Li₄¹⁰⁺ as a long rectangle: a lower bound from the local energy of a Jastrow function, built term by term from a shortlist

Two electrons move around these fixed nuclei, with positions (x, y, z) in bohr:
  1: charge 3 at (0.5, 0.25, 0)
  2: charge 3 at (0.5, −0.25, 0)
  3: charge 3 at (−0.5, 0.25, 0)
  4: charge 3 at (−0.5, −0.25, 0)
E is the ground-state energy. In atomic units, without the constant repulsion between the nuclei, H = −∇²/2 + V, where ∇ acts on the coordinates of both electrons, u is the distance between them, and V is 1/u plus the sum over electrons and nuclei of −(charge)/(distance). Write Δ for ∇².
A variational calculation with many Gaussians gives −34.258, a little above E (computed). The task is to prove a lower bound without a basis set.

Terms that are alike share a coefficient, and are written as sums:
  Σ is over all the nuclei
  Σ_L is over the pairs (1, 3) and (2, 4), 1.0 apart
  Σ_M is over the pairs (1, 4) and (2, 3), 1.1 apart
Inside a sum, a is an electron's distance from the first nucleus and b from the second. So |∇a| = 1 and Δa = 2/a, and c = ∇a·∇b is the cosine of the angle between the directions to the two nuclei. Also r² = x² + y² + z². A term for one electron stands for its sum over both.
Terms for both electrons depend on u and, inside a sum, on the electrons' distances a₁ and a₂ from the nucleus, on Hylleraas's coordinates s = a₁ + a₂ and t = a₁ − a₂, and on the scalar product h of their positions measured from it. In those terms p = a₁a₂, and c is instead h/p, the cosine of the angle between the electrons. Then
  |∇s|² = 2, |∇t|² = 2, |∇u|² = 2, |∇h|² = (s² + t²)/2, ∇s·∇t = 0, ∇s·∇u = s(1 − c)/u, ∇s·∇h = sc, ∇t·∇u = t(1 + c)/u, ∇t·∇h = −tc, ∇u·∇h = −u, Δs = 2s/p, Δt = −2t/p, Δu = 4/u, Δh = 0.
They may also use g = Σ(1/(0.1 + a²)), w = z/(0.2 + r²) and q = x/√(0.2 + r²), with a subscript for the electron.

The local energy of φ = exp(−S) is
  W = Hφ/φ = V + ΔS/2 − |∇S|²/2.
For any state ψ, integration by parts gives ⟨ψ|H − W|ψ⟩ = ∫|∇ψ − ψ∇φ/φ|²/2 ≥ 0, so E ≥ inf W (Barta's inequality). Here S must be finite inside the region. It may have cusps, but no kink across a surface, which would add a delta function to W. W is concave in the coefficients of S, so optimizing them is a convex problem with one constraint for each configuration, and only a few constraints are active. Adding a multiple of f to S changes W at the rate Δf/2 − ∇S·∇f. It can raise the best bound by at most its coefficient times the sum of these rates, weighted by the active constraints' Lagrange multipliers. Limits are for ε → 0⁺. Where W diverges, the constraint is that its leading coefficient is not negative, and the rates are those of that coefficient. The rates use the printed coefficients. Multipliers and optimized values are only computed. The multipliers add up to 1, apart from those where W diverges, and negligible ones are left out. “Proved” means that W ≥ the bound was verified for all configurations by interval arithmetic on boxes, with 1/r as a coordinate far away, and with each pole bounded through its coefficient. In six dimensions that is costly, so only the last S is proved. To keep it affordable, the optimization holds the coefficient of each pole at a nucleus above 0.036, and that of 1/u above 0.15. The proved bound is rounded down, and the gaps and the final percentage come from the printed energies.

Start with S = α Σ(a), a product of orbitals on all the nuclei. W's poles at the nuclei must not be negative, so α ≥ 3. But far away all the ∇a are parallel, so |∇S|² tends to at least 288, and the best bound is only −144. S needs each cusp only near its own nucleus.

The first new term comes from a scan of logarithms and reciprocals of sums over the nuclei, with constants sized from the charges and the variational calculation. Every candidate in turn is added, with all the coefficients roughly optimized, and one is picked by how much of the gap to the computed E it closes, with a penalty for its length. The other candidates shown are sampled afterwards, favouring those that gain, but leaving out any that beat it or nearly tie. The numbers shown come from optimizing every table again, more thoroughly, after the whole search.

Round 1. About 20 candidates are tried for a term βf, including these:
  f = ln(Σ(exp(−6a))), for which, with m for the sum, ∇m = Σ((−6 exp(−6a))∇a), Δm = Σ((36 − 12/a) exp(−6a)) and Δf = Δm/m − |∇m|²/m².
  f = ln(Σ(exp(−2.5a))), for which, with m for the sum, ∇m = Σ((−2.5 exp(−2.5a))∇a), Δm = Σ((6.25 − 5/a) exp(−2.5a)) and Δf = Δm/m − |∇m|²/m².
  f = 1/Σ(1/(2 + a)), for which, with m for the sum, ∇m = Σ((−1/(2 + a)²)∇a), Δm = Σ(2/(2 + a)³ − 2/(a(2 + a)²)) and Δf = 2|∇m|²/m³ − Δm/m².
  f = ln(Σ(1/(0.5 + a²))), for which, with m for the sum, ∇m = Σ((−2a/(0.5 + a²)²)∇a), Δm = Σ(8a²/(0.5 + a²)³ − 6/(0.5 + a²)²) and Δf = Δm/m − |∇m|²/m².
  f = ln(Σ(1/(2 + a)⁴)), for which, with m for the sum, ∇m = Σ((−4/(2 + a)⁵)∇a), Δm = Σ(20/(2 + a)⁶ − 8/(a(2 + a)⁵)) and Δf = Δm/m − |∇m|²/m².
With all the coefficients optimized again:
  f | best β | bound
  ln(Σ(exp(−6a))) | −0.41 | −43.9
  ln(Σ(exp(−2.5a))) | −1.7 | −36.3
  1/Σ(1/(2 + a)) | 57 | −37.6
  ln(Σ(1/(0.5 + a²))) | no gain (meaning under about 1% of what is left to gain)
  ln(Σ(1/(2 + a)⁴)) | −3.3 | −37.6
Keep ln(Σ(exp(−2.5a))), so that S = α Σ(a) + β ln(Σ(exp(−2.5a))).
The optimum has β ≈ −1.74 and α ≈ 0.143, and before rounding gives inf W ≈ −36.29 (computed), which leaves a gap of 2.0 to the computed E.
At the optimum, the active constraint is:
  (1) electron 1 at (0.558, 0.001, −0.209), 0.33 from nuclei 1 and 2; electron 2 at (−0.549, 0.003, 0.216), 0.33 from nucleus 3; u ≈ 1.2: multiplier 1

Later terms often gain nothing until others are there, so a larger search, which is not shown, first makes a shortlist. From about 210 simple terms, sized in the same way, it adds many to S, picking each to reduce the mean square of W's shortfall below a goal near the computed E. It then drops the least useful of them until eight are left, and repeats the adding and dropping twice more.
The later rounds go back to the S of round 1, and only decide in what order to add these terms, and when to stop. Each optimizes roughly with every unused one, then fully with the three that look best, and keeps the best of those. Their pairs are tried too, and the best pair is kept instead if it does clearly better and none of the three gains much alone. Only then are the pairs shown, without near-ties. A few other terms are drawn at random for comparison. They are never kept, and are left out if they nearly tie with the best of the three, or beat it.

Round 2. The shortlist has eight candidates for a term γf, and these look best:
  f = Σ(√(0.3 + a²)), Δf = Σ(3/√(0.3 + a²) − a²/((0.3 + a²)√(0.3 + a²))).
  f = Σ_L(ln(0.3 + (a − b)²)), Δf = Σ_L(4(a − b)/(a(0.3 + (a − b)²)) − 4(a − b)/(b(0.3 + (a − b)²)) + 4(1 − c)/(0.3 + (a − b)²) + 8(a − b)²(c − 1)/(0.3 + (a − b)²)²).
  f = (q₁ − q₂)²/(0.5 + u).
Others, for comparison:
  f = u/(0.5 + u), Δf = 4/(u(0.5 + u)) − 8/(0.5 + u)² + 4u/(0.5 + u)³.
  f = Σ(u²/(0.5 + s)), Δf = Σ(12/(0.5 + s) − 4s(1 − c)/(0.5 + s)² − 2su²/(p(0.5 + s)²) + 4u²/(0.5 + s)³).
With all the coefficients optimized again:
  f | rate at (1) | best γ | bound
  Σ(√(0.3 + a²)) | 1.0 | 0.42 | −35.83
  Σ_L(ln(0.3 + (a − b)²)) | −16 | −0.045 | −35.67
  (q₁ − q₂)²/(0.5 + u) | −4.8 | −0.17 | −35.70
  u/(0.5 + u) | −0.74 | −0.21 | −36.13
  Σ(u²/(0.5 + s)) | −12 | −0.034 | −36.17
Keep Σ_L(ln(0.3 + (a − b)²)), so that S = α Σ(a) + β ln(Σ(exp(−2.5a))) + γ Σ_L(ln(0.3 + (a − b)²)).
The optimum has γ ≈ −0.0451, β ≈ −1.64 and α ≈ 0.199, and before rounding gives inf W ≈ −35.67 (computed), which leaves a gap of 1.4.
At the optimum, the active constraints are:
  (1) electron 1 at (0.68, −0.27, 0), 0.18 from nucleus 2; electron 2 at (−0.06, 0.04, 0), 0.49 from nucleus 3; u ≈ 0.80: multiplier 0.49
  (2) electron 1 at (0.45, 0, −0.27), 0.37 from nuclei 1 and 2; electron 2 at (−0.45, 0, 0.27), 0.37 from nuclei 3 and 4; u ≈ 1.0: multiplier 0.43
  (3) electron 1 at (−0.66, 0.28, 0), 0.16 from nucleus 3; electron 2 at (0.67, −0.28, 0), 0.17 from nucleus 2; u ≈ 1.4: multiplier 0.08

Round 3. The shortlist has seven candidates for a term δf, and these look best:
  f = Σ(√(0.3 + a²)).
  f = y²/(0.3 + r²), Δf = 2/(0.3 + r²) − 14y²/(0.3 + r²)² + 8r²y²/(0.3 + r²)³.
  f = u/(1 + u), Δf = 4/(u(1 + u)) − 8/(1 + u)² + 4u/(1 + u)³.
Others, for comparison:
  f = Σ(t²u/(0.5 + s)²), Δf = Σ(4t²(2 + c)/(u(0.5 + s)²) + 4u/(0.5 + s)² − 4t²u/(p(0.5 + s)²) + 4st²(c − 1)/(u(0.5 + s)³) − 4st²u/(p(0.5 + s)³) + 12t²u/(0.5 + s)⁴).
  f = u/(0.5 + u).
  f = Σ(t²/(0.5 + u)²), Δf = Σ(4/(0.5 + u)² − 4t²/(p(0.5 + u)²) − 8t²(2 + c)/(u(0.5 + u)³) + 12t²/(0.5 + u)⁴).
With all the coefficients optimized again:
  f | rates at (1), (2), (3) | weighted sum | best δ | bound
  Σ(√(0.3 + a²)) | 1.2, 3.0, −10 | 1.1 | 0.35 | −35.37
  y²/(0.3 + r²) | 3.4, 3.5, 0.27 | 3.2 | 0.066 | −35.53
  u/(1 + u) | −0.78, −0.68, −1.4 | −0.79 | −0.35 | −35.48
  Σ(t²u/(0.5 + s)²) | 0.718, 1.62, −10.6 | 0.20 | no gain
  u/(0.5 + u) | −0.88, −0.66, −1.1 | −0.80 | −0.21 | −35.50
  Σ(t²/(0.5 + u)²) | −3.61, 3.58, 2.11 | −0.061 | no gain
Keep Σ(√(0.3 + a²)), so that S = α Σ(a) + β ln(Σ(exp(−2.5a))) + γ Σ_L(ln(0.3 + (a − b)²)) + δ Σ(√(0.3 + a²)).
The optimum has δ ≈ 0.35, γ ≈ −0.0354, β ≈ −1.78 and α ≈ −0.135, and before rounding gives inf W ≈ −35.37 (computed), which leaves a gap of 1.1.
At the optimum, the active constraints are:
  (1) electron 1 at (0.5, 0, −0.25), 0.35 from nuclei 1 and 2; electron 2 at (−0.5, 0, 0.25), 0.35 from nuclei 3 and 4; u ≈ 1.1: multiplier 0.62
  (2) electron 1 at (0, 0, −0.47), 0.73 from nuclei 1, 2, 3 and 4; electron 2 at (0, 0, 0.47), 0.73 from nuclei 1, 2, 3 and 4; u ≈ 0.94: multiplier 0.38
  (3) electron 1 at (ε − 0.5, 0.25, 0), on nucleus 3; electron 2 at (0.54, 0.05, 0.04), 0.21 from nucleus 1; u ≈ 1.1: εW → α − 1.75β − 1.54γ − 3 (to three digits), multiplier 2

Round 4. The shortlist has six candidates for a term ηf, and these look best:
  f = u/(1 + u).
  f = y²/(0.3 + r²).
  f = Σ(h/(2 + s)²), Δf = Σ(−4hs/(p(2 + s)³) − 4sc/(2 + s)³ + 12h/(2 + s)⁴).
Others, for comparison:
  f = Σ(t²/(0.3 + s)³), Δf = Σ(4/(0.3 + s)³ − 4t²/(p(0.3 + s)³) − 6st²/(p(0.3 + s)⁴) + 24t²/(0.3 + s)⁵).
  f = Σ(u²/(2 + s + u)²), Δf = Σ(12/(2 + s + u)² − 8s(1 − c)/(2 + s + u)³ − 24u/(2 + s + u)³ − 4su²/(p(2 + s + u)³) + 12su(1 − c)/(2 + s + u)⁴ + 24u²/(2 + s + u)⁴).
  f = (g₁ − g₂)²/(0.5 + u).
With all the coefficients optimized again:
  f | rates at (1), (2), (3) | weighted sum | best η | bound
  u/(1 + u) | −0.75, −1.4, 0 | −1.0 | −0.38 | −35.14
  y²/(0.3 + r²) | 3.3, 3.8, 0 | 3.5 | 0.060 | −35.16
  Σ(h/(2 + s)²) | 0.81, 1.0, 0 | 0.88 | 0.12 | −35.28
  Σ(t²/(0.3 + s)³) | 1.8, 1.5, −1.8 | −1.9 | no gain
  Σ(u²/(2 + s + u)²) | −0.81, −1.2, −0.032 | −1.0 | −0.21 | −35.25
  (g₁ − g₂)²/(0.5 + u) | 520, 120, 0 | 370 | 0.000098 | −35.34
Keep u/(1 + u), so that S = α Σ(a) + β ln(Σ(exp(−2.5a))) + γ Σ_L(ln(0.3 + (a − b)²)) + δ Σ(√(0.3 + a²)) + ηu/(1 + u).
The optimum has η ≈ −0.382, δ ≈ 0.325, γ ≈ −0.0447, β ≈ −1.74 and α ≈ −0.0673, and before rounding gives inf W ≈ −35.14 (computed), which leaves a gap of 0.88.
At the optimum, the active constraints are:
  (1) electron 1 at (0.39, 0, 0.3), 0.41 from nuclei 1 and 2; electron 2 at (−0.39, 0, 0.3), 0.41 from nuclei 3 and 4; u ≈ 0.78: multiplier 0.6
  (2) electron 1 at (−0.06, 0, 0), 0.51 from nuclei 3 and 4; electron 2 at (0.97, 0, 0), 0.53 from nuclei 1 and 2; u ≈ 1.0: multiplier 0.32
  (3) electron 1 at (0.7, −0.26, 0), 0.20 from nucleus 2; electron 2 at (−0.7, 0.27, 0), 0.20 from nucleus 3; u ≈ 1.5: multiplier 0.08
  (4) electron 1 at (ε − 0.5, 0.25, 0), on nucleus 3; electron 2 at (0.82, 0.02, 0.03), 0.40 from nucleus 1; u ≈ 1.3: εW → α − 1.75β − 1.54γ − 3 (to three digits), multiplier 2.1

Round 5. The shortlist has five candidates for a term ζf, and these look best:
  f = Σ_M(ln(0.3 + ab)), Δf = Σ_M(2a/(b(0.3 + ab)) + 2b/(a(0.3 + ab)) + 2c/(0.3 + ab) − a²/(0.3 + ab)² − b²/(0.3 + ab)² − 2abc/(0.3 + ab)²).
  f = y²/(0.3 + r²).
  f = (q₁ − q₂)²/(0.5 + u).
Others, for comparison:
  f = ln(Σ(exp(−6a))).
  f = Σ(u²/(0.3 + s + u)²), Δf = Σ(12/(0.3 + s + u)² − 8s(1 − c)/(0.3 + s + u)³ − 24u/(0.3 + s + u)³ − 4su²/(p(0.3 + s + u)³) + 12su(1 − c)/(0.3 + s + u)⁴ + 24u²/(0.3 + s + u)⁴).
With all the coefficients optimized again:
  f | rates at (1), (2), (3), (4) | weighted sum | best ζ | bound
  Σ_M(ln(0.3 + ab)) | −4.5, −7.9, −11, 3.7 | 1.7 | 0.0080 | −35.13
  y²/(0.3 + r²) | 3.7, 4.1, 0.71, 0 | 3.6 | 0.063 | −34.95
  (q₁ − q₂)²/(0.5 + u) | −5.0, −0.32, −3.4, 0 | −3.4 | −0.051 | −35.00
  ln(Σ(exp(−6a))) | 15, 23, −3.4, −5.7 | 4.1 | 0.027 | −35.06
  Σ(u²/(0.3 + s + u)²) | 2.1, −1.1, −2.8, −0.14 | 0.39 | no gain
Keep y²/(0.3 + r²), so that S = α Σ(a) + β ln(Σ(exp(−2.5a))) + γ Σ_L(ln(0.3 + (a − b)²)) + δ Σ(√(0.3 + a²)) + ηu/(1 + u) + ζy²/(0.3 + r²).
The optimum has ζ ≈ 0.0628, η ≈ −0.351, δ ≈ 0.354, γ ≈ −0.0406, β ≈ −1.77 and α ≈ −0.115, and before rounding gives inf W ≈ −34.95 (computed), which leaves a gap of 0.69.
At the optimum, the active constraints are:
  (1) electron 1 at (0.37, 0, 0.21), 0.35 from nuclei 1 and 2; electron 2 at (−0.37, 0, 0.21), 0.35 from nuclei 3 and 4; u ≈ 0.74: multiplier 0.51
  (2) electron 1 at (−0.03, 0.22, 0), 0.47 from nucleus 3; electron 2 at (0.63, −0.78, 0), 0.55 from nucleus 2; u ≈ 1.2: multiplier 0.24
  (3) electron 1 at (0.52, 0.49, 0), 0.24 from nucleus 1; electron 2 at (−0.52, 0.49, 0), 0.24 from nucleus 3; u ≈ 1.0: multiplier 0.1
  (4) electron 1 at (0.65, −0.32, 0), 0.17 from nucleus 2; electron 2 at (−0.58, 0.61, 0), 0.37 from nucleus 3; u ≈ 1.5: multiplier 0.1
  (5) electron 1 at (0.65, −0.34, 0), 0.17 from nucleus 2; electron 2 at (−0.65, 0.34, 0), 0.17 from nucleus 3; u ≈ 1.5: multiplier 0.05
  (6) electron 1 at (0.5 + ε, −0.25, 0), on nucleus 2; electron 2 at (−0.05, 0.13, 0.13), 0.48 from nucleus 3; u ≈ 0.68: εW → α − 1.75β − 1.54γ − 3 (to three digits), multiplier 1.5

Round 6. The shortlist has four candidates for a term κf, and these look best:
  f = (q₁ − q₂)²/(0.5 + u).
  f = Σ_M(ln(0.3 + ab)).
  f = Σ_M(ab/(0.3 + a + b)), Δf = Σ_M(2a/(b(0.3 + a + b)) + 2b/(a(0.3 + a + b)) + 2c/(0.3 + a + b) − 2a(2 + c)/(0.3 + a + b)² − 2b(2 + c)/(0.3 + a + b)² + 4ab(1 + c)/(0.3 + a + b)³).
Others, for comparison:
  f = Σ(ln(0.3 + s + u)), Δf = Σ(4/(u(0.3 + s + u)) + 2s/(p(0.3 + s + u)) − 4/(0.3 + s + u)² − 2s(1 − c)/(u(0.3 + s + u)²)).
  f = (q₁ − q₂)²/(1 + u).
  f = y²/(0.1 + r²), Δf = 2/(0.1 + r²) − 14y²/(0.1 + r²)² + 8r²y²/(0.1 + r²)³.
  f = (w₁ − w₂)².
With all the coefficients optimized again:
  f | rates at (1), (2), (3), (4), (5), (6) | weighted sum | best κ | bound
  (q₁ − q₂)²/(0.5 + u) | −8.8, 3.0, 0.16, 0.56, −1.6, 0 | −3.8 | −0.054 | −34.84
  Σ_M(ln(0.3 + ab)) | 2.6, −9.3, −16, −15, −10, 3.7 | 1.0 | no gain
  Σ_M(ab/(0.3 + a + b)) | 0.56, −3.3, −4.0, −3.6, −1.8, 0.79 | −0.17 | no gain
  Σ(ln(0.3 + s + u)) | 8.3, −8.8, −6.1, −14, −15, 0.60 | 0.26 | no gain
  (q₁ − q₂)²/(1 + u) | −5.4, 2.3, 0.13, −0.14, −2.1, 0 | −2.3 | −0.074 | −34.85
  y²/(0.1 + r²) | 7.12, −10.7, −8.92, −3.81, −1.46, 0 | −0.28 | no gain
  (w₁ − w₂)² | 10, 17, 4.0, 3.1, 3.7, 0 | 10 | 0.0024 | −34.94
Keep (q₁ − q₂)²/(0.5 + u), so that S = α Σ(a) + β ln(Σ(exp(−2.5a))) + γ Σ_L(ln(0.3 + (a − b)²)) + δ Σ(√(0.3 + a²)) + ηu/(1 + u) + ζy²/(0.3 + r²) + κ(q₁ − q₂)²/(0.5 + u).
The optimum has κ ≈ −0.0538, ζ ≈ 0.0601, η ≈ −0.425, δ ≈ 0.36, γ ≈ −0.0277, β ≈ −1.8 and α ≈ −0.146, and before rounding gives inf W ≈ −34.84 (computed), which leaves a gap of 0.58.
At the optimum, the active constraints are:
  (1) electron 1 at (−0.35, 0.183, 0.291), 0.33 from nucleus 3; electron 2 at (0.351, −0.181, 0.293), 0.34 from nucleus 2; u ≈ 0.79: multiplier 0.474
  (2) electron 1 at (0.38, −0.07, 0.26), 0.34 from nucleus 2; electron 2 at (−0.44, 0.57, 0.12), 0.35 from nucleus 3; u ≈ 1.0: multiplier 0.43
  (3) electron 1 at (0.44, 0, −0.38), 0.46 from nuclei 1 and 2; electron 2 at (−0.44, 0, 0.38), 0.46 from nuclei 3 and 4; u ≈ 1.2: multiplier 0.09
  (4) electron 1 at (0.34, 0.44, 0), 0.25 from nucleus 1; electron 2 at (−0.34, 0.44, 0), 0.25 from nucleus 3; u ≈ 0.68: multiplier 0.006
  (5) electron 1 at (0.5 + ε, −0.25, 0), on nucleus 2; electron 2 at (−0.56, 0.58, 0.01), 0.34 from nucleus 3; u ≈ 1.3: εW → α − 1.75β − 1.54γ − 3 (to three digits), multiplier 2.7
  (6) electron 1 at (0.01, 0.01, 0.05), 0.55 from nucleus 1; electron 2 at (0.01 − 0.3ε, 0.01 + 0.3ε, 0.05 − 0.9ε), 0.55 from nucleus 1; u → 0: εW → 2.01η + 1.01 (to three digits), multiplier 0.018

Round 7. The shortlist has three candidates for a term νf:
  f = Σ(h/(2 + s)²).
  f = Σ_M(ab/(0.3 + a + b)).
  f = Σ_M(ln(0.3 + ab)).
Others, for comparison:
  f = Σ(t⁴/(0.5 + s)⁴), Δf = Σ(24t²/(0.5 + s)⁴ − 8t⁴/(p(0.5 + s)⁴) − 8st⁴/(p(0.5 + s)⁵) + 40t⁴/(0.5 + s)⁶).
  f = Σ_L(ab/(0.1 + a + b)), Δf = Σ_L(2a/(b(0.1 + a + b)) + 2b/(a(0.1 + a + b)) + 2c/(0.1 + a + b) − 2a(2 + c)/(0.1 + a + b)² − 2b(2 + c)/(0.1 + a + b)² + 4ab(1 + c)/(0.1 + a + b)³).
  f = Σ_L(ln(a² + b²)), Δf = Σ_L(12/(a² + b²) − 4a²/(a² + b²)² − 4b²/(a² + b²)² − 8abc/(a² + b²)²).
With all the coefficients optimized again:
  f | rates at (1), (2), (3), (4), (5), (6) | weighted sum | best ν | bound
  Σ(h/(2 + s)²) | −0.81, −0.094, 1.0, −1.4, 0, 0 | −0.34 | no gain
  Σ_M(ab/(0.3 + a + b)) | −1.7, −2.6, −2.8, −1.6, 0.79, 0 | −0.052 | no gain
  Σ_M(ln(0.3 + ab)) | −5.3, −9.6, −10, −6.4, 3.7, 0 | 2.4 | 0.033 | −34.78
  Σ(t⁴/(0.5 + s)⁴) | 1.4, 1.3, 1.3, 1.9, −1.5, 0 | −2.7 | no gain
  Σ_L(ab/(0.1 + a + b)) | −1.8, −3.0, −2.8, −2.9, 0.91, 0 | 0.044 | no gain
  Σ_L(ln(a² + b²)) | 1.6, −5.3, −8.0, 2.0, 0, 0 | −2.2 | −0.016 | −34.82
Keep Σ_M(ln(0.3 + ab)), so that S = α Σ(a) + β ln(Σ(exp(−2.5a))) + γ Σ_L(ln(0.3 + (a − b)²)) + δ Σ(√(0.3 + a²)) + ηu/(1 + u) + ζy²/(0.3 + r²) + κ(q₁ − q₂)²/(0.5 + u) + ν Σ_M(ln(0.3 + ab)).
The optimum has ν ≈ 0.0326, κ ≈ −0.06, ζ ≈ 0.0498, η ≈ −0.425, δ ≈ 0.421, γ ≈ −0.0275, β ≈ −1.76 and α ≈ −0.207, and before rounding gives inf W ≈ −34.78 (computed), which leaves a gap of 0.52.
The search went on, but no later round gained much on its own, so the rest of the shortlist is left unused, although the whole of it had given a higher bound.

With the coefficients rounded one at a time, optimizing the rest again, and with room left for the interval arithmetic,
  S = −0.188 Σ(a) − 1.757 ln(Σ(exp(−2.5a))) − 0.027 Σ_L(ln(0.3 + (a − b)²)) + 0.4 Σ(√(0.3 + a²)) − 0.42u/(1 + u) + 0.05y²/(0.3 + r²) − 0.06(q₁ − q₂)²/(0.5 + u) + 0.03 Σ_M(ln(0.3 + ab))
is proved to give E ≥ −34.82. Without the electrons' repulsion the energy would be −35.86 (computed), so the bound recovers about 65% of what the repulsion adds.